Conserved strings in a cluster–Ising model on two triangles that share a side

Each site has a spin ½ with Pauli matrices X, Y, Z, and a string is a product of these. Find the lowest eigenvalue E₀, and the next, of
  (a) H = −X₁Z₂Z₃ − Z₁X₂Z₃Z₄ − Z₁Z₂X₃Z₄ − Z₂Z₃X₄ − 3Y₁Y₂ − 3Y₁Y₃ − Y₂Y₃ − 3Y₂Y₄ − 3Y₃Y₄
  (b) H = −X₁Z₂Z₃ − Z₁X₂Z₃Z₄ − Z₁Z₂X₃Z₄ − Z₂Z₃X₄ + Y₁Y₂ + Y₁Y₃ + Y₂Y₃ + Y₂Y₄ + Y₃Y₄
  (c) H = −2X₁Z₂Z₃ − 3Z₁X₂Z₃Z₄ − 3Z₁Z₂X₃Z₄ − 2Z₂Z₃X₄ − Y₁Y₂ − Y₁Y₃ − Y₂Y₃ − Y₂Y₄ − Y₃Y₄
  (d) H = −X₁Z₂Z₃ − 3Z₁X₂Z₃Z₄ − 3Z₁Z₂X₃Z₄ − Z₂Z₃X₄ + 2Y₁Y₂ + 2Y₁Y₃ + 4Y₂Y₃ + 2Y₂Y₄ + 2Y₃Y₄

Lower bounds are rounded down. Percentages come from the rounded numbers as printed.

(a) A sum Σ aP of mutually anticommuting strings squares to Σ a², so it is at least −√(Σ a²). Splitting the terms into such groups,
  −X₁Z₂Z₃ − 3Y₂Y₄ ≥ −√(1 + 9) = −√10
  −3Y₁Y₃ − Z₂Z₃X₄ ≥ −√(9 + 1) = −√10
  −3Y₁Y₂ − Y₂Y₃ − Z₁Z₂X₃Z₄ − Z₁X₂Z₃Z₄ − 3Y₃Y₄ ≥ −9 (term by term)
and E₀ ≥ −9 − 2√10 ≥ −15.3246.

The independent strings q₁ = Y₂Y₃ and q₂ = Z₁Z₂X₃Z₄ commute with each other and with every term, so each can be set to ±1. Since Y₁Y₃ = q₁·Y₁Y₂, Y₃Y₄ = q₁·Y₂Y₄, Z₁X₂Z₃Z₄ = q₁q₂, Z₁Z₂X₃Z₄ = q₂, Y₂Y₃ = q₁,
  H = −q₁q₂ − q₂ − q₁ − X₁Z₂Z₃ + (−3 − 3q₁)Y₂Y₄ − Z₂Z₃X₄ + (−3 − 3q₁)Y₁Y₂.
Here X₁Z₂Z₃ and Y₂Y₄ anticommute, and Z₂Z₃X₄ and Y₁Y₂ anticommute, while the two groups commute. In a sector both groups and their product are traceless, so each gives a square root with either sign.

Each row is a sector. Its lowest level is the constant, if any, minus the length of each vector of coefficients.
q₁ q₂ | constant | coefficients of X₁Z₂Z₃, Y₂Y₄ | coefficients of Z₂Z₃X₄, Y₁Y₂ | lowest level
+ + | −3 | (−1, −6) | (−1, −6) | −3 − 2√37 ≈ −15.166
+ − | 1 | (−1, −6) | (−1, −6) | 1 − 2√37 ≈ −11.166
− + | 1 | (−1, 0) | (−1, 0) | −1
− − | 1 | (−1, 0) | (−1, 0) | −1

Each choice of the q's and of the roots' signs holds one state. So E₀ = −3 − 2√37 ≈ −15.1655, with one state. The next level is 1 − 2√37, and the gap is 4. The first bound was 1.0% too low.

(b) Grouping the terms,
  −X₁Z₂Z₃ + Y₂Y₄ ≥ −√(1 + 1) = −√2
  Y₁Y₃ − Z₂Z₃X₄ ≥ −√(1 + 1) = −√2
  Y₁Y₂ + Y₂Y₃ − Z₁Z₂X₃Z₄ − Z₁X₂Z₃Z₄ + Y₃Y₄ ≥ −5 (term by term)
and E₀ ≥ −5 − 2√2 ≥ −7.8285.

As before,
  H = −q₁q₂ − q₂ + q₁ − X₁Z₂Z₃ + (1 + q₁)Y₂Y₄ − Z₂Z₃X₄ + (1 + q₁)Y₁Y₂.

q₁ q₂ | constant | coefficients of X₁Z₂Z₃, Y₂Y₄ | coefficients of Z₂Z₃X₄, Y₁Y₂ | lowest level
+ + | −1 | (−1, 2) | (−1, 2) | −1 − 2√5 ≈ −5.472
+ − | 3 | (−1, 2) | (−1, 2) | 3 − 2√5 ≈ −1.472
− + | −1 | (−1, 0) | (−1, 0) | −3
− − | −1 | (−1, 0) | (−1, 0) | −3

Each choice of the q's and of the roots' signs holds one state. So E₀ = −1 − 2√5 ≈ −5.4721, with one state. The next level is −3, and the gap is −2 + 2√5 ≈ 2.4721. The first bound was 43% too low.

(c) Grouping the terms,
  −2X₁Z₂Z₃ − Y₂Y₄ ≥ −√(4 + 1) = −√5
  −Y₁Y₃ − 2Z₂Z₃X₄ ≥ −√(1 + 4) = −√5
  −Y₁Y₂ − Y₂Y₃ − 3Z₁Z₂X₃Z₄ − 3Z₁X₂Z₃Z₄ − Y₃Y₄ ≥ −9 (term by term)
and E₀ ≥ −9 − 2√5 ≥ −13.4722.

As before,
  H = −3q₁q₂ − 3q₂ − q₁ − 2X₁Z₂Z₃ + (−1 − q₁)Y₂Y₄ − 2Z₂Z₃X₄ + (−1 − q₁)Y₁Y₂.

q₁ q₂ | constant | coefficients of X₁Z₂Z₃, Y₂Y₄ | coefficients of Z₂Z₃X₄, Y₁Y₂ | lowest level
+ + | −7 | (−2, −2) | (−2, −2) | −7 − 4√2 ≈ −12.657
+ − | 5 | (−2, −2) | (−2, −2) | 5 − 4√2 ≈ −0.657
− + | 1 | (−2, 0) | (−2, 0) | −3
− − | 1 | (−2, 0) | (−2, 0) | −3

Each choice of the q's and of the roots' signs holds one state. So E₀ = −7 − 4√2 ≈ −12.6569, with one state. The next level is −7, from a positive root in the row (+ +), and the gap is 4√2 ≈ 5.6569. The first bound was 6.4% too low.

(d) Grouping the terms,
  −X₁Z₂Z₃ + 2Y₂Y₄ ≥ −√(1 + 4) = −√5
  2Y₁Y₃ − Z₂Z₃X₄ ≥ −√(4 + 1) = −√5
  2Y₁Y₂ + 4Y₂Y₃ − 3Z₁Z₂X₃Z₄ − 3Z₁X₂Z₃Z₄ + 2Y₃Y₄ ≥ −14 (term by term)
and E₀ ≥ −14 − 2√5 ≥ −18.4722.

As before,
  H = −3q₁q₂ − 3q₂ + 4q₁ − X₁Z₂Z₃ + (2 + 2q₁)Y₂Y₄ − Z₂Z₃X₄ + (2 + 2q₁)Y₁Y₂.

q₁ q₂ | constant | coefficients of X₁Z₂Z₃, Y₂Y₄ | coefficients of Z₂Z₃X₄, Y₁Y₂ | lowest level
+ + | −2 | (−1, 4) | (−1, 4) | −2 − 2√17 ≈ −10.246
+ − | 10 | (−1, 4) | (−1, 4) | 10 − 2√17 ≈ 1.754
− + | −4 | (−1, 0) | (−1, 0) | −6
− − | −4 | (−1, 0) | (−1, 0) | −6

Each choice of the q's and of the roots' signs holds one state. So E₀ = −2 − 2√17 ≈ −10.2462, with one state. The next level is −6, and the gap is −4 + 2√17 ≈ 4.2462. The first bound was 80% too low.